Adsorption–desorption dynamics of a lattice gas with excluded distances

Each site of an infinite chain is empty (0) or holds a particle (1). There may be no pair of particles at distance 3. A configuration's weight has a factor 1/3 for each particle and 1/2 for each pair of particles at distance 2. A particle leaves at rate 1, and an empty site fills at the rate new weight/old weight. Bound the generator's gap Δ in equilibrium.

All bounds are rounded outwards (lower ones down, upper ones up), and the certificate's g − Σa is rounded down. The percentage width comes from the printed bounds, as does the percentage after “at least”, which is rounded down.

Minus the generator is H = Σhᵢ, where hᵢ flips site i (the dot), and is a projector times the sum g of its two rates:
context | 0 → 1 | 1 → 0 | g
000·000 000·100 001·000 001·100 | 1/3 | 1 | 4/3
000·010 000·110 010·000 011·000 | 1/6 | 1 | 7/6
010·010 | 1/12 | 1 | 13/12
Elsewhere its value is forced.
The moves connect all fillings of 4 or more sites, so only constants are invariant.

Path coupling gives Δ ≥ κ if a one-site difference between two copies always heals faster, by κ, than it spreads. It spreads to a neighbour at the difference of that neighbour's two flip rates. The worst contexts, one for each net rate:
context | healing rate | spreading rates at offsets −3,−2,−1,1,2,3 | net
000000·000101 | 4/3 | 1/3, 1/6, 0, 0, 1/12, 0 | 3/4
000000·000001 | 4/3 | 1/3, 1/6, 0, 0, 1/6, 0 | 2/3
001000·000100 | 4/3 | 1/3, 1/12, 0, 0, 1/12, 1/3 | 1/2
000000·000100 | 4/3 | 1/3, 1/6, 0, 0, 1/12, 1/3 | 5/12
000000·000000 | 4/3 | 1/3, 1/6, 0, 0, 1/6, 1/3 | 1/3
So Δ ≥ 1/3. Taking each rate at its worst over all contexts, as Dobrushin does, leaves only 13/12 − 1/3 − 1/6 − 0 − 0 − 1/6 − 1/3 = 1/12.

On 2 free sites (in parentheses) between fixed ones, the nonzero blocks of H are
000(00,01,10,11)000: [[2,−1,−1,0], [−3,4,0,−1], [−3,0,4,−1], [0,−3,−3,6]]/3, eigenvalues 0, 4/3 (×2), 8/3
000(00,10)001 (and 3 more with this spectrum): [[1,−1], [−3,3]]/3, eigenvalues 0, 4/3
000(00,01)010 (and 9 more with this spectrum): [[1,−1], [−6,6]]/6, eigenvalues 0, 7/6
000(00,01,10,11)100 (and 1 more with this spectrum): [[3,−2,−1,0], [−6,7,0,−1], [−6,0,8,−2], [0,−6,−6,12]]/6, eigenvalues 0, 7/6, 4/3, 5/2
001(00,01)010 (and 3 more with this spectrum): [[1,−1], [−12,12]]/12, eigenvalues 0, 13/12

On 3 free sites, the slowest blocks of H are
000(000,001,010,011,100,101,110,111)000: [[6,−2,−2,0,−2,0,0,0], [−6,9,0,−2,0,−1,0,0], [−6,0,10,−2,0,0,−2,0], [0,−6,−6,13,0,0,0,−1], [−6,0,0,0,9,−1,−2,0], [0,−6,0,0,−6,14,0,−2], [0,0,−6,0,−6,0,13,−1], [0,0,0,−6,0,−6,−6,18]]/6, characteristic polynomial x(6x − 7)(3x − 4)(2x − 5)(18x² − 69x + 62)(6x² − 39x + 62), eigenvalues 0, 7/6, 4/3, (23 − √33)/12, (23 + √33)/12, …
000(000,001,100,101)010 (and 1 more with this spectrum): [[6,−2,−4,0], [−12,14,0,−2], [−12,0,13,−1], [0,−12,−12,24]]/12, characteristic polynomial x(144x³ − 684x² + 1028x − 495), eigenvalues 0, 1.10, 1.37, 2.28
001(000,010)100 (and 3 more with this spectrum): [[1,−1], [−12,12]]/12, eigenvalues 0, 13/12
010(000,001,100,101)010: [[4,−2,−2,0], [−12,13,0,−1], [−12,0,13,−1], [0,−12,−12,24]]/12, characteristic polynomial x(12x − 13)(36x² − 123x + 97), eigenvalues 0, 13/12, (41 − √129)/24, (41 + √129)/24

A short certificate, checked exactly, is M = 0.5{h₁,h₂} + 0.5{h₃,h₄} + 0.5{h₁,h₃} + 0.5{h₂,h₄} + {h₁,h₄} + ΣᵢΣ_P aᵢ(P) g(P) Pᵢ ≥ 0, where h = Σg(P) P, with one projector P for each context:
context | g | a₁, a₂, a₃, a₄ | g − Σa
000·000 | 4/3 | 0.4, 0.02, 0.02, 0.41 | 0.483
000·010 | 7/6 | 0.4, 0, 0.01, 0.27 | 0.486
000·100 | 4/3 | 0.2, 0.2, 0.1, 0.35 | 0.483
000·110 | 7/6 | 0.1, 0.2, 0.2, 0.18 | 0.486
001·000 | 4/3 | 0.4, 0.1, 0.2, 0.15 | 0.483
001·100 | 4/3 | 0, 0.4, 0.4, 0.05 | 0.483
010·000 | 7/6 | 0.2, 0.01, 0, 0.47 | 0.486
010·010 | 13/12 | 0.2, 0.1, 0.1, 0.2 | 0.483
011·000 | 7/6 | 0.2, 0.2, 0.2, 0.08 | 0.486
The anticommutators have total weight 1 at each distance up to 3, as in H², and farther terms commute and have products ≥ 0. So the translates of M add up to at most H² − 0.483H, and Δ ≥ 0.483.

The transfer matrix on 000, 001, 010, 011, 100, 101, 110, 111 is [[6,2,0,0,0,0,0,0], [0,0,6,2,0,0,0,0], [0,0,0,0,6,1,0,0], [0,0,0,0,0,0,6,1], [6,0,0,0,0,0,0,0], [0,0,6,0,0,0,0,0], [0,0,0,0,6,0,0,0], [0,0,0,0,0,0,6,0]]/6. From 324x⁸ − 324x⁷ − 54x⁶ + 54x⁵ − 108x⁴ − 36x³ − 6x² + 6x + 1 = 0 its top eigenvalue is 1.246, with left vector (1, 0.2676, 0.2407, 0.07162, 0.2456, 0.03221, 0.06519, 0.009583) and right (1, 0.7368, 0.7221, 0.5867, 0.8028, 0.5797, 0.6445, 0.5175). Unrounded, these give P(0000) = 0.479, P(0001) = 0.118, P(0010) = 0.0926, P(0011) = 0.0251, P(0100) = 0.0926, P(0101) = 0.0111, P(0110) = 0.0221, P(0111) = 0.00296, P(1000) = 0.118, P(1010) = 0.0111, P(1100) = 0.0251, P(1110) = 0.00296, which add up to 1 before rounding.

Upper bounds. A test function Σₓe^(ikx)uₓ gives Δ ≤ f/S, its Dirichlet form over its variance, per site. Below, [w] is 1 where the string w occurs and 0 elsewhere. For u = [0] at k = π/3, f sums probability × rate × |change|² over one direction of each move that contributes: (1→0) 0.157 × 1 × 1. S is the Fourier sum of the covariances at all distances, and both come from unrounded values. The best few distinct bounds from each length of string, with k the best multiple of π/2 or π/3 for each u:
u | mean | covariance at distance 0, 1, … | k | S | f | Δ ≤
[0] | 0.843 | 0.132, 0.00344, −0.0105 | π/3 | 0.212 | 0.157 | 0.741
[00] | 0.714 | 0.204, 0.0864, −0.0313 | π/3 | 0.459 | 0.361 | 0.787
[01] | 0.129 | 0.112, −0.0166, −0.00545 | π/3 | 0.141 | 0.132 | 0.937
[000] | 0.597 | 0.241, 0.123, 0.0285 | π/3 | 0.488 | 0.442 | 0.906
[001] | 0.118 | 0.104, −0.0138, −0.0138 | π/3 | 0.13871 | 0.13874 | 1.01
[0001] | 0.118 | 0.104, −0.0138, −0.0138, −0.0138 | π/3 | 0.13871 | 0.13874 | 1.01
Optimizing u on 4, 5, 6, 7, 9 sites (4, 6, 9, 18, 50 parameters, 0.05 s) gives Δ ≤ 0.727, 0.727, 0.725, 0.7204, 0.7204 at k = 17π/48.

Lower bounds. Let εₘ be the least nonzero level of m consecutive terms with the worst fixed boundary. Terms more than 3 apart commute, so their products are ≥ 0, and ‖h‖ ≤ 4/3. Squaring the block and adding its translates, as Knabe did, then gives Δ ≥ (mεₘ − 3² × 4/3)/(m − 3), which no length below makes positive. More flexibly, a semidefinite program makes Σᵢⱼhᵢhⱼ/(m − |i − j|) − γΣhᵢ/m + Y⊗1 − 1⊗Y ≥ 0 on the block, where Y acts on the excited states of m − 1 terms, within each class of strings that they connect. Over all translates Y cancels and only distant products are missing, so H² ≥ γH and Δ ≥ γ.
m | largest matrix | εₘ ≥ | that boundary | unknowns in Y | γ | seconds
4 | 12 | 0.9641 | 000…000 | 109 | 0.597 | 0.1
5 | 18 | 0.9471 | 000…000 | 341 | 0.601 | 0.3
6 | 27 | 0.8951 | 000…000 | 974 | 0.636 | 0.5
7 | 45 | 0.8544 | 000…000 | 2660 | 0.7123 | 4
8 | 75 | 0.8536 | 000…000 | 7198 | 0.7133 | 54
9 | 125 | 0.8235 | 000…000 | – | not run | 0.08

What mattered at m = 6. Each version of that inequality is limited by a worst block state (uncertified), whose products at distance 0, 1, … add up to about the best γ, in units of its energy. With Y = 0 it has 24, <1, 26, 26, <1, 24% of its energy on successive terms, whereas Y forces equal shares.
version | % of its energy in the leading contexts | products by distance | γ
Y = 0 | 000·000: 62, 000·100: 10, 001·000: 10, 000·010: 7, the rest: 11 | 1.304, 0.010, −0.192, −0.573, ≈0, 0.003 | 0.552
no products beyond distance 3 | 000·000: 54, 000·100: 12, 001·000: 12, 000·010: 8, the rest: 14 | 1.297, 0.007, −0.136, −0.560 | 0.607
full | 000·000: 56, 000·100: 12, 001·000: 12, 000·010: 7, the rest: 13 | 1.301, 0.005, −0.117, −0.559, 0.0001, 0.006 | 0.636

So 0.7133 ≤ Δ ≤ 0.7204, a width of 0.99% of the upper bound. The level ε₉ exceeds Δ by at least 14%.